Spin-3/2 Ising model on the rhombohedral lattice of chains, with J₁, J₂, J₃, h and D

The infinite rhombohedral lattice of chains consists of the integer points (x, y, z) with x − y ≡ z mod 3, with metric R² = 10x² + 10xy + 10y² + z². Each site has a doubled spin S = ±1 or ±3, and H = Σ J SᵢSⱼ + Σ D Sᵢ² − Σ h Sᵢ, counting each pair once, with couplings labelled by symmetry class.

class | R² | example | pairs per site
1 | 9 | (0,0,0) to (0,0,3) | 1
2 | 11 | (0,0,0) to (1,0,1) | 3
3 | 14 | (0,0,0) to (0,1,2) | 3

Bound the ground-state energy per site, E₀, for (J₁, J₂, J₃, h, D) = (4, 4, 4, 17, 13), (3, 2, 2, 1, 4) and (3, 1, 1, 15, 1).

With spatial averages M = ⟨S⟩, Q = ⟨S²⟩ and C = ⟨SᵢSⱼ⟩, the energy per site is E = J₁C₁ + 3J₂C₂ + 3J₃C₃ − hM + DQ. An inequality that holds in every state of a small cluster can be averaged over all the cluster's symmetry images. That makes it a linear constraint on these moments in any configuration, periodic or not. Below, a, b, c, … are the values on a cluster's sites, in order, and brackets give the classes of their pairs. Each step adds a constraint that the last optimum violates, and minimizes E again. The steps were picked from a wider search, with the final certificate known.

For (4, 4, 4, 17, 13), E = −17M + 13Q + 4C₁ + 12C₂ + 12C₃. Term by term, E ≥ −290 at the moments (M, Q, C₁, C₂, C₃) = (3, 1, −9, −9, −9).
On the site a (0,0,0), ⟨(a−2)²⟩ = 4 − 4M + Q ≥ 1, as the sum is odd, so L₁ = 3 − 4M + Q ≥ 0. It was −8 at the last optimum; now linear programming gives E ≥ −256 at (1, 1, −9, −9, −9).
On (0,0,0), (0,1,2) [in class 3], (a+b−1)² ≥ 1 gives L₂ = −2M + Q + C₃ ≥ 0. It was −10; now E ≥ −164 at (−3, 1, −9, −9, −7).
On (0,0,0), (0,0,3) [in class 1], (a+b+1)² ≥ 1 gives L₃ = 2M + Q + C₁ ≥ 0. It was −14; now E ≥ −135 at (0, 9, −9, −9, −9).
On the tetrahedron a (0,0,0), b (1,0,1), c (0,1,2), d (0,0,3) [ad in class 1; ab, bc, cd in 2; ac, bd in 3], ⟨(a+b+c+d−1)²⟩ = 1 − 8M + 4Q + 2C₁ + 6C₂ + 4C₃ ≥ 1, so L₄ = −4M + 2Q + C₁ + 3C₂ + 2C₃ ≥ 0. It was −36; now E ≥ −20 at (−3, 1, 5, −5/3, −7).
On the sites of L₂, (a+b+1)² ≥ 1 gives L₅ = 2M + Q + C₃ ≥ 0. It was −12; now E ≥ 1 at (0, 1, −1, 1/3, −1).
The certificate is E − 1 = (9/4)L₂ + 4L₄ + (7/4)L₅ + (−1 + Q), in which no term is negative. From above, a search of periodic cells suggests S = −1 where z ≡ 0, 1 mod 4; otherwise S = +1 (4-site cell). Per cell SᵢSⱼ sums to 0 over 4, 0 over 12 and −12 over 12 pairs, and the moments are (0, 1, 0, 0, −1), so E₀ = 1.
Relative to the ordering energy (a uniformly random configuration’s energy minus this one’s), 65 − 1 = 64, the gap went 455%, 402%, 258%, 213%, 33%, 0, and dropping one constraint reopens it to 22% (L₂), 213% (L₄) or 33% (L₅). The simpler choice of S = −1 where z ≡ 0 mod 2; otherwise S = +1 (2-site cell) has moments (0, 1, −1, −1, 1), so the certificate's nonzero terms are L₂ = 2 and L₅ = 2, and it lies (9/4)·2 + (7/4)·2 = 8 above the lower bound.

For (3, 2, 2, 1, 4), E = −M + 4Q + 3C₁ + 6C₂ + 6C₃. With L₁ to L₅, E ≥ −30 at (−3, 9, −3, −7, −3).
On (0,0,0), (1,0,1), (0,0,3) [ac in 1; ab in 2; bc in 3], ab + ac + bc ≥ −9 in all 4³ states, so L₆ = 9 + C₁ + C₂ + C₃ ≥ 0. It was −4; now E ≥ −24 at (−3, 9, 3, −9, −3).
On the sites of L₂, 3a + 3b + ab ≥ −9 in all 4² states, so L₇ = 9 + 6M + C₃ ≥ 0. It was −12; now E ≥ −18 at (0, 9, 0, 0, −9).
The certificate is E + 18 = (3/2)L₄ + L₅ + (3/2)L₆ + (1/2)L₇. Take S = −3 where z ≡ 0, 1 mod 4; otherwise S = +3 (4-site cell). Per cell SᵢSⱼ sums to 0 over 4, 0 over 12 and −108 over 12 pairs, which matches the optimum, so E₀ = −18.
Relative to the ordering energy, 20 + 18 = 38, the gap went 32%, 16%, 0, and dropping one constraint reopens it to 92% (L₄), 5.0% (L₅), 24% (L₆) or 16% (L₇). For general couplings the multipliers are (18J₃ + h − 5J₁ − 3J₂ − 4D)/4 on L₂, (3J₂ − J₁)/2 on L₄, (9J₁ − 9J₂ − 18J₃ − h + 8D)/4 on L₅, (3J₁ − 3J₂)/2 on L₆ and (3J₂ + 6J₃ − 3J₁ − 2D)/2 on L₇. Varying J₂ alone, the proof holds for 5/3 ≤ J₂ ≤ 2.

For (3, 1, 1, 15, 1), E = −15M + Q + 3C₁ + 3C₂ + 3C₃. With L₁ to L₇, E ≥ −63 at (3, 9, −9, 3, −3).
On the sites of L₃, (a+b−1)² ≥ 1 gives L₈ = −2M + Q + C₁ ≥ 0. It was −6; now E ≥ −51 at (3, 9, −3, 1, −3).
On the tetrahedron a (0,0,0), b (1,0,1), c (0,1,2), d (0,0,3), add these lines, whose means follow the arrows:
  −6(b + c) − 12(a + d) → −36M
  3(a² + d²) → 6Q
  8ad → 8C₁
  4(ab + cd) + 2bc → 10C₂
  4(ac + bd) → 8C₃
Over 4⁴ states the least sum is −36, so L₉ = 18 − 18M + 3Q + 4C₁ + 5C₂ + 4C₃ ≥ 0. It was −28; now E ≥ −171/5 at (3, 9, −3, 33/5, −3).
On the sites of L₂, −3a − 3b + ab ≥ −9 in all 4² states, so L₁₀ = 9 − 6M + C₃ ≥ 0. It was −12; now E ≥ −369/13 at (9/13, 9, −99/13, 45/13, −63/13).
On (0,0,0), (1,0,1), (0,1,2) [ab, bc in 2; ac in 3], −ab + ac − bc ≥ −9 in all 4³ states, so L₁₁ = 9 − 2C₂ + C₃ ≥ 0. It was −36/13; now E ≥ −819/29 at (27/29, 9, −207/29, 81/29, −99/29).
On the sites of L₃, −3a − 3b + ab ≥ −9 in all 4² states, so L₁₂ = 9 − 6M + C₁ ≥ 0. It was −108/29; now E ≥ −27 at (3/5, 9, −27/5, 9/5, −27/5).
The certificate is E + 27 = (1/2)L₆ + (1/2)L₉ + (1/2)L₁₀ + (1/2)L₁₂ + (1/2)(9 − Q). Take S = −3 where z ≡ 0, 1 mod 5; otherwise S = +3 (5-site cell). Per cell SᵢSⱼ sums to −27 over 5, 27 over 15 and −81 over 15 pairs, which matches the optimum, so E₀ = −27.
Relative to the ordering energy, 5 + 27 = 32, the gap went 113%, 75%, 23%, 4.3%, 3.9%, 0, and dropping one constraint reopens it to 10% (L₉), 3.0% (L₁₀) or 3.9% (L₁₂). Dropping just L₆ costs nothing. As C₁ = −27/5 + L₆ − (1/5)L₉ − (1/5)L₁₀ + (4/5)L₁₂ − (3/5)(9 − Q), any configuration within ε of E₀ has −27/5 − (6/5)ε ≤ C₁ ≤ −27/5 + 2ε.

The searches whose results were kept took 0.6 s.